Young-diagram inequalities for the SU(3) J₁–J₃ chain

For each n ∈ ℤ, the site aₙ has three states (colours), P swaps two sites, and

H = Σₙ [P(aₙ, aₙ₊₁) + P(aₙ, aₙ₊₃)].

Bound the ground-state energy per site, e, in exact rationals.

Bounds and percentage ranges are rounded outwards (lower ends down, upper ends up), but values after ≈ are rounded to the nearest. The gap and percentages come from the printed bounds.

Averaged over n, let x = ⟨P(aₙ, aₙ₊₁)⟩ and y = ⟨P(aₙ, aₙ₊₃)⟩, so that e = x + y. A block here is two groups of sites, with one coupling inside each and one between them. The sum P(A) of all swaps in a group equals Σ(column − row) over the boxes of its Young diagram, which has at most three rows and is written by row lengths. The swaps across are P(A; B) = P(A ∪ B) − P(A) − P(B), and α⊗β → γ gives the diagrams of A, B and A ∪ B. A block's lowest level is a linear inequality on the means, and a linear program combines these.

Single bonds give x ≥ −1 and y ≥ −1, so e ≥ −1 − 1 = −2. Such blocks of three gain nothing in x and y alone.

Blocks of four sites:
- P(a₁, a₅; a₂, a₄) is least for [11]⊗[2] → [211], at −2 + 1 − 1 = −2, tied with [2]⊗[11] → [211] and [2]⊗[2] → [22], so x + y ≥ −1 (the last optimum had −2).
Then e = (x + y) ≥ −1. An optimal point is x = −1/2, y = −1/2. Such blocks of five or six gain nothing in x and y alone.

All two-group blocks of up to six among seven consecutive sites, with 6 unknowns, stay at −1.

From above, take products of antisymmetrized blocks. A swap is −1 inside one, and between blocks its mean is the chance of equal colours. Periods of 1, 2, 3 and 4 sites were searched.
- Single sites, repeated every two sites: give colour 1 to a₁ and colour 2 to a₂. Then x = 0 and y = 0, so e ≤ 0.
- Pairs: nothing lower was found.
- Up to three sites, repeated every three sites: antisymmetrize a₁a₂a₃ in a singlet. Then x = (−2×1 + 1/3)/3 = −5/9 and y = 1/3, so e ≤ −2/9 ≈ −0.2222.

Numerically, weighted clusters of 9 sites certify e ≥ −0.873 (2 s), and a matrix-product state of bond dimension 32 certifies e ≤ −0.599 (2 s). The gap between the rational bounds −1 and −2/9 is 0.778, about 61% of the best upper bound's depth below the infinite-temperature energy of 2/3. By the numerical bounds, the rational lower bound's own error is 16 to 52% of that gap.

The matrix-product state has x = −0.289 and y = −0.311 (uncertified).

With coupling J on the y bonds, e = x + Jy. Other blocks then matter too:
- P(a₁, a₃; a₂, a₄) is least for [11]⊗[2] → [211], at −2 + 1 − 1 = −2, tied with [2]⊗[11] → [211] and [2]⊗[2] → [22], so 3x + y ≥ −2.

J | optimal x, y | e ≥
0 to 1/3 | −1, 1 | −1 + J
1/3 to 1 | −1/2, −1/2 | −1/2 − (1/2)J
1 to 4 | 0, −1 | −J